A two-dimensional exciton near a dielectric interface

At the distance d = 0.25 begins a medium with 1/9 times the permittivity, so v = 1/r + 0.8/√(r² + 0.25). In excitonic units the relative motion in the continuum plane has H = −½∇² + V, with V = −v. Enclose E, the third level with angular momentum m = 0.

Bounds are rounded outwards (lower ones down, upper ones up), and coefficients so as to lower each tangent and raise the parabola. Gaps and percentages come from the printed numbers.

Near 0, v ≈ 1/r + 1.6, and far out v ≈ 1.8/r − 0.1/r³. Since V ≥ −1.8/r, the Coulomb level with two nodes, n = 5/2, gives E ≥ −1.8²/(2·2.5²) = −162/625. V is convex in 1/r, so it lies above its tangent at r = 3.5, −0.0046 − 1.777/r. Hence E ≥ −0.0046 − 1.777²/(2·2.5²) ≥ −0.2573. V is concave in r², so it lies below the parabola −0.1927 + 0.0003278r² that touches at r = 14. Its frequency is ω = √0.0006556, so E ≤ −0.1927 + 5ω ≤ −0.0646.

Some values, each from the unrounded v:
r | r·v | V | tangent | parabola
0.2 | 1.30 | −6.49 | −8.89 | −0.193
0.6 | 1.61 | −2.69 | −2.97 | −0.193
2 | 1.78 | −0.888 | −0.893 | −0.191
3 | 1.79 | −0.596 | −0.597 | −0.190
5 | 1.80 | −0.359 | −0.360 | −0.185
6 | 1.80 | −0.300 | −0.301 | −0.181
9 | 1.80 | −0.200 | −0.202 | −0.166
20 | 1.80 | −0.0900 | −0.0935 | −0.0616
30 | 1.80 | −0.0600 | −0.0638 | 0.102

Temple's E ≥ ⟨H⟩ − variance/(ρ − ⟨H⟩) needs a floor ρ under all but three levels of m = 0. The tangent at r = 6.7, with n = 7/2, gives −0.0007 − 1.794²/(2·3.5²) ≥ −0.1321. That is used as ρ.

Lehmann's and Ritz's bounds from (1 + (α − 2)r)exp(−αr), with a geometric sequence of α chosen afresh in each row. The moments (uncertified) are Ritz's, and the variance is that of the mixture with the highest Temple bound. Gaps are relative to the binding at the best upper bound.
functions | first α | ratio | ⟨r⟩ | ⟨v⟩ | variance | lower | upper | gap/binding | seconds, given the α
3 | 0.46 | 2 | 6.29 | 0.433 | 3.5e-4 | −0.2259 | −0.2220 | 0.018 | 0.03
4 | 0.5 | 1.5 | 6.31 | 0.424 | 9.2e-5 | −0.22327 | −0.22236 | 0.0041 | 0.03
5 | 0.6 | 1.3 | 6.11 | 0.431 | 3.7e-5 | −0.22320 | −0.22279 | 0.0018 | 0.03
7 | 0.6 | 1.3 | 6.11 | 0.431 | 2.3e-5 | −0.22294 | −0.22279 | 6.7e-4 | 0.04
10 | 0.6 | 1.3 | 6.11 | 0.431 | 6.2e-8 | −0.22279552 | −0.22279489 | 2.8e-6 | 0.05
14 | 0.6 | 1.2 | 6.11 | 0.431 | 1.7e-9 | −0.222794937 | −0.222794921 | 7.2e-8 | 0.07

So −0.222794937 ≤ E ≤ −0.222794921. Half of the variance comes from r < 1.6 with three functions, and from r < 14 with 14. Relative to the binding energy, the earlier lower bounds fall short of the best upper one by 16% (Coulomb) and 15% (tangent).

Some low levels:
m, level | tangent | parabola | lower | upper
0, 1 | −3.443 | −1.336 | −3.20190 | −3.20189
1, 1 | −0.681 | −0.396 | −0.64552 | −0.64551
0, 2 | −0.681 | −0.1791 | −0.56021 | −0.56019
2, 1 | −0.2573 | −0.1791 | −0.25490 | −0.25489
1, 2 | −0.2573 | −0.1009 | −0.24368 | −0.24366
0, 3 | −0.2573 | −0.0646 | −0.22280 | −0.22279
So 2p lies at least 0.0853 below 2s, with which 1/r makes it degenerate. The first two s levels' upper bounds give binding energies in the ratio 5.7, against 9 for 1/r.